Sums of squares for a spin-½ chain with YXY, XZ and ZX terms

Each site n ∈ ℤ has a spin ½, with Pauli matrices Xₙ, Yₙ, Zₙ, and

H = Σₙ [−YₙXₙ₊₁Yₙ₊₂ − 2 (XₙZₙ₊₁ + ZₙXₙ₊₁)].

Bound the ground-state energy per site, e, by writing H as a constant plus squares.

Bounds are rounded outwards (lower ones down, upper ones up). Gaps come from the printed numbers.

Term by term, e ≥ −5. Anticommuting terms do better, with a term shared among its translates where that helps: (−X₁Z₂ − X₂Z₃)² = 2 and (−Z₁X₂ − Y₂X₃Y₄ − Z₂X₃)² = 3, so e ≥ −√2 − √3 ≥ −3.147.

A square A†A has a nonnegative mean, and a Pauli string's lies in [−1, 1]. Write ≃ for equality once summed over translates.
A = 3 − 2X₂Z₃ − 2X₃Z₄ − Y₁X₂Y₃ has A†A = 18 − 12X₂Z₃ − 12X₃Z₄ − 6Y₁X₂Y₃ ≃ 18 − 24X₁Z₂ − 6Y₁X₂Y₃.
B = 3 − 2Z₁X₂ − 2Z₂X₃ − Y₂X₃Y₄ has B†B = 18 − 12Z₁X₂ − 12Z₂X₃ − 6Y₂X₃Y₄ ≃ 18 − 24Z₁X₂ − 6Y₁X₂Y₃.
The summand of H is then ≃ (1/12) A†A + (1/12) B†B − 3, so e ≥ −3.

Matrix-product states of bond dimension χ give e ≤ −2.660 (χ = 2), −2.716 (χ = 4) and −2.720 (χ = 8 to 32). From its unrounded means, the best has ⟨A†A⟩ = 1.68 and ⟨B†B⟩ = 1.68. With their weights these contribute 0.140 + 0.140 = 0.280, which up to rounding is its excess over −3. The best product state found has −2.000, which puts the correlation energy at about 0.720. Gaps to −2.720 below are fractions of that.

A semidefinite program finds the best squares built from all strings, of limited length, in a window of sites, with leftover terms of H bounded by their size:

most factors | most sites spanned | window | strings | e ≥ | gap | time
1 | 1 | 4 | 13 | −5 | 317% | 0.01 s
1 | 1 | 12 | 37 | −5 | 317% | 0.02 s
2 | 2 | 4 | 40 | −2.931 | 29% | 0.02 s
2 | 2 | 10 | 112 | −2.803 | 12% | 0.3 s
2 | 3 | 6 | 100 | −2.794 | 10% | 0.2 s
3 | 3 | 4 | 112 | −2.922 | 28% | 0.1 s
3 | 3 | 6 | 208 | −2.764 | 6.1% | 4 s
2 | 3 | 10 | 184 | −2.757 | 5.1% | 2 s

So −2.757 ≤ e ≤ −2.720. The lower bound comes from the row (2, 3, 10), by a separate certificate that is not printed. The row (2, 3, 6) falls from −2.794 to −2.823 when the squares may not use Yₙ anywhere, −2.807 without ZₙZₙ₊₁, −2.807 without XₙXₙ₊₁, −2.805 without Xₙ, −2.804 without XₙYₙ₊₁, −2.804 without YₙXₙ₊₁, −2.801 without ZₙXₙ₊₁ and −2.797 without the identity. Other strings, which it uses no more than these, were not tested.

uncertified mean | best row's optimum | trial state
YₙXₙ₊₁Yₙ₊₂ | 0.274 | 0.250
XₙZₙ₊₁ | 0.621 | 0.618
ZₙXₙ₊₁ | 0.621 | 0.618